Critical couplings of the finite-range well −ln(r)/√r, from Birman–Schwinger traces

In the continuum in three dimensions, H = −∇² − g v(r) (ħ = 1, mass ½), with v(r) = −ln(r)/√r for r < 1 and v = 0 beyond. Bound states with ℓ = 0 appear at couplings g₁ < g₂ < …. Bound the first two from the sums Tₙ = Σⱼ gⱼ⁻ⁿ, then repeat for ℓ = 1 and for ℓ = 2.

Bounds are rounded outwards (lower ones down, upper ones up). Percentages come from the printed numbers.

At zero energy the radial function is f, with f″ + 2f′/r = −g v f and f(0) = 1. It joins 1/r at r = 1 when the Jost function D(g) = f(1) + f′(1) vanishes. In f = Σ(−g)ⁿfₙ, with f₀ = 1, the step from v fₙ to fₙ₊₁ turns r^p into r^(p+2)/((p + 2)(p + 3)). Logarithms follow by differentiating in p. With D = Σ(−g)ⁿdₙ, so that dₙ₊₁ = ∫₀¹ r v fₙ dr:

v f₀ = −ln(r)/√r
f₁ = 64r^(3/2)/225 − 4r^(3/2) ln(r)/15
d₁ = 4/9 ≈ 0.4444444
v f₁ = −64r ln(r)/225 + 4r ln²(r)/15
f₂ = 409r³/16200 − 67r³ ln(r)/1350 + r³ ln²(r)/45
d₂ = 64/2025 + 8/405 = 104/2025 ≈ 0.05135802
d₃ = 97/36450, d₄ = 166051/2134657800, d₅ ≈ 1.456714×10⁻⁶, d₆ ≈ 1.894985×10⁻⁸

Decimals are shown rounded, and later steps use unrounded values. D is the determinant Π(1 − g/gⱼ) of a positive kernel, so T₁ = d₁, T₂ = d₁T₁ − 2d₂, and so on by Newton's identities:

T₂ = 16/81 − 208/2025 = 64/675 ≈ 0.09481481
T₃ = 256/6075 − 416/18225 + 97/12150 = 199/7290 ≈ 0.02729767
T₄ = 398/32805 − 6656/1366875 + 194/164025 − 166051/533664450 ≈ 0.008134389
T₅ ≈ 0.002438360, T₆ ≈ 0.0007317517

Positivity means Tₙ^(−1/n) < g₁ < Tₙ₋₁/Tₙ. By Bonferroni's inequalities, the first zero of D cut off at order n is a lower bound for odd n and an upper one for even n. A validated node count gives 3.33128071 < g₁ < 3.33128072, and brackets give each printed bound's relative error, from the middle of that interval.

n | Tₙ^(−1/n) | Tₙ₋₁/Tₙ | zero at order n
1 | 2.25 (32%) | none | 2.25 (32%)
2 | 3.247 (2.5%) | 4.69 (41%) | none
3 | 3.321 (0.31%) | 3.48 (4.5%) | 3.284 (1.4%)
4 | 3.3298 (0.044%) | 3.356 (0.74%) | 3.3345 (0.097%)
5 | 3.33104 (0.0072%) | 3.3361 (0.14%) | 3.33114 (0.0042%)
6 | 3.331240 (0.0012%) | 3.33223 (0.028%) | 3.3312852 (0.00013%)

Four traces also define a 2×2 Ritz problem, (T₁ − gT₂)(T₃ − gT₄) = (T₂ − gT₃)², or g² − 39.35409g + 120.4098 = 0. Its roots G₁ ≈ 3.34376 and G₂ ≈ 36.010 give g₁ ≤ 3.344, 1.9 times closer than T₃/T₄, and g₂ ≤ 36.1. Taking G₂⁻⁴ ≈ 5.95×10⁻⁷ out of T₄ raises that trace's bound from 3.329804 to g₁ ≥ 3.329865, which removes 4.1% of its error. Taking G₁⁻² ≈ 0.089440 out of T₂ gives g₂ ≥ 13.6, which is 17% below the node count's g₂ ≈ 16.357.

For ℓ = 1, the divisor is (p + 2)(p + 5) and D = f(1) + f′(1)/3:
v f₀ = −ln(r)/√r
f₁ = 32r^(3/2)/243 − 4r^(3/2) ln(r)/27
d₁ = 4/27 ≈ 0.1481481
v f₁ = −32r ln(r)/243 + 4r ln²(r)/27
f₂ = 5r³/729 − 34r³ ln(r)/2187 + 2r³ ln²(r)/243
d₂ = 32/6561 + 8/2187 = 56/6561 ≈ 0.008535284
d₃ = 1276/4782969, d₄ ≈ 5.256701×10⁻⁶
T₂ = 16/729 − 112/6561 = 32/6561 ≈ 0.004877305
T₃ = 128/177147 − 224/177147 + 1276/1594323 = 412/1594323 ≈ 0.0002584169
T₄ = 1648/43046721 − 1792/43046721 + 5104/129140163 − 1697128/80712601875 ≈ 0.00001515094
Then g² − 138.2995g + 2036.945 = 0, so 16.02 ≤ g₁ ≤ 16.76 and, from T₃, 27.9 ≤ g₂ ≤ 121.6.

For ℓ = 2, the divisor is (p + 2)(p + 7) and D = f(1) + f′(1)/5:
v f₀ = −ln(r)/√r
f₁ = 128r^(3/2)/1521 − 4r^(3/2) ln(r)/39
d₁ = 4/45 ≈ 0.08888889
v f₁ = −128r ln(r)/1521 + 4r ln²(r)/39
f₂ = 2669r³/876096 − 271r³ ln(r)/36504 + r³ ln²(r)/234
d₂ = 128/68445 + 8/5265 = 232/68445 ≈ 0.003389583
d₃ = 19/252720, d₄ ≈ 1.106606×10⁻⁶
T₂ = 16/2025 − 464/68445 = 128/114075 ≈ 0.001122069
T₃ = 512/5133375 − 928/3080025 + 19/84240 = 5911/246402000 ≈ 0.00002398925
T₄ ≈ 2.13237807×10⁻⁶ − 3.80334524×10⁻⁶ + 6.68284619×10⁻⁶ − 4.42642321×10⁻⁶ ≈ 5.854558×10⁻⁷
Then g² − 308.4935g + 10724.06 = 0, so 36.15 ≤ g₁ ≤ 40.0 and, from T₃, 49.4 ≤ g₂ ≤ 269.

In these two cases node counts give g₁ ≈ 16.168 and 37.068, and g₂ ≈ 38.239 and 68.062, so g₂/g₁ goes from 4.91 to 2.37 and 1.84. Bargmann's 1/T₁ now falls short of g₁ by 58% and 70%, and T₂^(−1/2) by 11% and 19%. Since 36.1 < 36.15, the second ℓ = 0 level binds before the first ℓ = 2 level.